Moment hierarchy for the spin-1/2 Heisenberg model on a bond-depleted simple cubic lattice, J = (1, 1, 1)

Spins 1/2 sit on an infinite simple cubic lattice with 1/6 of its bonds removed. Its 3D cell has eight sites (A1 to A8), and A8(−1,0,0) is A8 shifted by (−1,0,0) cells. Each cell's 20 bonds form three symmetry classes:
class 1, J₁ = 1: A1–A8, A1–A8(−1,0,0), A2–A7, A2–A7(−1,0,0), A3–A4, A3–A4(−1,0,0), A5–A6, A5–A6(−1,0,0) (making chains)
class 2, J₂ = 1: A1–A2, A1–A5, A2–A3, A3–A5, A4–A6, A4–A7, A6–A8, A7–A8 (making squares)
class 3, J₃ = 1: A1–A6(0,0,1), A2–A8(0,1,0), A3–A7(−1,0,−1), A4–A5(1,1,0) (making dimers)
H = Σ J Sᵢ·Sⱼ counts each bond once, with ħ = 1. Bound the ground-state energy per site, e.

Bounds and proved ranges are rounded outwards (lower ends down, upper ends up), and a tiny safety margin can shift even round values. Gaps and percentages come from the printed numbers.

Let c₁, c₂, c₃ be the means of ⟨S·S⟩ over each class. Then e = c₁ + c₂ + 0.5 c₃. Squares give a first bound. Their four-spin terms cancel by S×S = iS, and an unbonded pair is given its extreme S·S.
Let S be A1's spin, and L₁ the sum over A8, A8(−1,0,0), L₂ the sum over A2, A5 and L₃ the spin of A6(0,0,1). For U = −3.5 S − 0.5 L₁ − 0.5 L₂ − 0.5 L₃ + iS×(L₁ + L₂ + L₃) and V = 1.8 + S·(L₁ + L₂ + L₃),
  0 ≤ U†·U + V² = 12.4275 + 12.1 S·L₁ + 12.1 S·L₂ + 12.1 S·L₃ + L₁² + 2L₁·L₂ + 2L₁·L₃ + L₂² + 2L₂·L₃ + L₃².
On average S·L₁ = 2c₁, S·L₂ = 2c₂, S·L₃ = c₃, L₁² ≤ 2, L₁·L₂ ≤ 1, L₁·L₃ ≤ 0.5, L₂² ≤ 2, L₂·L₃ ≤ 0.5 and L₃² = 0.75, so 24.2 c₁ + 24.2 c₂ + 12.1 c₃ ≥ −21.1775.
Multiplying by 0.04132 gives e ≥ −0.87506 + R, with the remainder R = 0.00006 c₁ + 0.00006 c₂ + 0.00003 c₃ (rounded away from zero). Since c₁ ≥ −3/4, c₂ ≥ −3/4 and c₃ ≥ −3/4, R ≥ −0.00012. So e ≥ −0.8752.

Any state bounds e from above. These repeat a unit along the given cell vectors, perhaps with commuting or disjoint gates on top, so that interval arithmetic can evaluate them on the infinite lattice.
optimized unit | repeated by | e ≤
16 unentangled spins | (1,1,1) (1,0,0) (0,1,−1) | −0.625 + 10⁻⁶
16 spins with 40 commuting gates exp(−iθSᶻSᶻ), one a bond, in local axes | (1,1,1) (1,0,0) (0,1,−1) | −0.7617
one 16-site cluster | (1,1,1) (1,0,0) (0,1,−1) | −0.7232
one 16-site cluster joined by four 4-site gates | (1,1,1) (1,0,0) (0,1,−1) | −0.7645

The matrix ⟨P†Q⟩ over any list of operators is positive semidefinite in every state. A ground state averaged over symmetries keeps its energy, so entries can be equated under translations and 16 point operations, and many vanish or coincide by spin symmetries and time reversal. Optimizing over the remaining entries, or moments, is a semidefinite program, whose dual certificate is verified in interval arithmetic. The list is centred on A1, with 1 included, and reach is the sum of an operator's sites' distances from the centre, in bonds. For example, with A1, A8, A2 as sites 0 to 2, the matrix's real part, summed over components, includes
P \ Q | S₀ | S₁ | S₂ | iS₀×S₁ | iS₀×S₂
S₀ | 3/4 | c₁ | c₂ | −c₁ | −c₂
S₁ | c₁ | 3/4 | ⟨S₁·S₂⟩ | c₁ | 0
S₂ | c₂ | ⟨S₁·S₂⟩ | 3/4 | 0 | c₂
iS₀×S₁ | −c₁ | c₁ | 0 | 3/8 − (1/2)c₁ | (1/2)⟨S₁·S₂⟩
iS₀×S₂ | −c₂ | 0 | c₂ | (1/2)⟨S₁·S₂⟩ | 3/8 − (1/2)c₂

rung | operators added (how many) | moments | e ≥ | relative gap to −0.7645 | uncertified c₁, c₂, c₃ | seconds
1 | Sᵢ to reach 1 (6) | 10 | −1.8751 | 145% | −0.75, −0.75, −0.75 | <0.1
2 | Sᵢ to reach 3 (55) | 125 | −1.8751 | 145% | −0.75, −0.75, −0.75 | <0.1
3 | Sᵢ·Sⱼ on bonds to reach 3 (25) | 211 | −1.2148 | 59% | −0.49, −0.49, −0.49 | <0.1
4 | Sᵢ×Sⱼ on bonds to reach 3 (25) | 379 | −0.8304 | 8.6% | −0.33, −0.33, −0.33 | 0.1
5 | rank-2 SᵢSⱼ on bonds to reach 3 (25) | 379 | −0.8304 | 8.6% | −0.33, −0.33, −0.33 | 0.1
6 | products of spins two steps apart to reach 2 (75) | 988 | −0.8134 | 6.4% | −0.33, −0.33, −0.32 | 0.5
7 | three-spin products to reach 2 (40) | 1221 | −0.8125 | 6.3% | −0.33, −0.33, −0.31 | 1
8 | Sᵢ to reach 4 (114); Sᵢ·Sⱼ on bonds to reach 5 (80); Sᵢ×Sⱼ on bonds to reach 5 (80); rank-2 SᵢSⱼ on bonds to reach 5 (80) | 4229 | −0.8062 | 5.5% | −0.32, −0.33, −0.31 | 20
Rank 2 is the symmetric traceless part of the tensor product, and pairs two steps apart get all three products. Three-spin products live on connected triples, as Sᵢ(Sⱼ·Sₖ) and Sᵢ·(Sⱼ×Sₖ). The levels of a three-arm star require 2c₂ + c₃ ≥ −1.25, but rungs 1, 2 and 3 have −2.25, −2.25 and −1.47. Rung 4 has −0.99.

Starting from rung 7's −0.8125, each group of operators is either dropped or extended by one shell, and the extensions' gains were used to choose rung 8:
operators | e ≥ if dropped | next reach (how many) | moments | e ≥ if extended
Sᵢ | −0.8377 | 4 (114) | 2296 | −0.8094
Sᵢ·Sⱼ on bonds | −0.8133 | 5 (80) | 1869 | −0.8125
Sᵢ×Sⱼ on bonds | −0.8276 | 5 (80) | 2506 | −0.8095
rank-2 SᵢSⱼ on bonds | −0.8125 | 5 (80) | 3154 | −0.8125
products of spins two steps apart | −0.8272 | not run | – | –
three-spin products | −0.8134 | 3 (120) | 1842 | −0.8114
Dropping Sᵢ costs most, 0.0252 or 53% of that rung's gap. Adding Sᵢ·Sⱼ on bonds gained 0.6603 at first, but only 0.0008 of that is lost by dropping them now.

Rung 8 raises the −0.8752 worked out above to −0.8062, with a separate certificate that isn't printed. So −0.8062 ≤ e ≤ −0.7645, which is 0.1395 to 0.1812 below the unentangled state's −0.625. Quantum Monte Carlo on 768 sites at temperature 1/40 gives an uncertified −0.7806 ± 0.0001, 61% of the way from the lower bound to the upper. Minimizing and maximizing a mean under rung 7 and e ≤ −0.7645 bounds it too.
symmetry-averaged mean | rung 8, uncertified | best trial state | proved range
c₁ | −0.323 | −0.298 | −0.414 to −0.201
c₂ | −0.328 | −0.322 | −0.423 to −0.206
c₃ | −0.311 | −0.289 | −0.485 to −0.118
S·S on A1–A3 (2 steps) | 0.217 | not run | ≥ 0.061
S·S on A1–A6 (2 steps) | 0.215 | not run | ≥ 0.110
S·S on A1–A7(−1,−1,0) (3 steps) | −0.198 | not run | −0.373 to 0.066
S·S on A1–A4 (3 steps) | −0.211 | not run | not run
S·S on A1–A3(0,−1,1) (4 steps) | 0.193 | not run | not run

At other values of J₃, rung 7 and a state with commuting gates, its repeating unit and angles chosen afresh for each row, give these bounds, beside the rung's uncertified means:
J₃ | e ≥ | e ≤ | relative gap | c₁ | c₂ | c₃ | S·S on A1–A3
0.25 | −0.7212 | −0.6645 | 8.5% | −0.35 | −0.36 | −0.16 | 0.22
0.5 | −0.7451 | −0.6931 | 7.5% | −0.34 | −0.35 | −0.22 | 0.22
0.75 | −0.7759 | −0.7255 | 6.9% | −0.33 | −0.34 | −0.27 | 0.22
1.25 | −0.8542 | −0.8017 | 6.5% | −0.31 | −0.32 | −0.35 | 0.21
1.5 | −0.9009 | −0.8456 | 6.5% | −0.30 | −0.30 | −0.39 | 0.21
2 | −1.0079 | −0.9454 | 6.6% | −0.27 | −0.27 | −0.46 | 0.19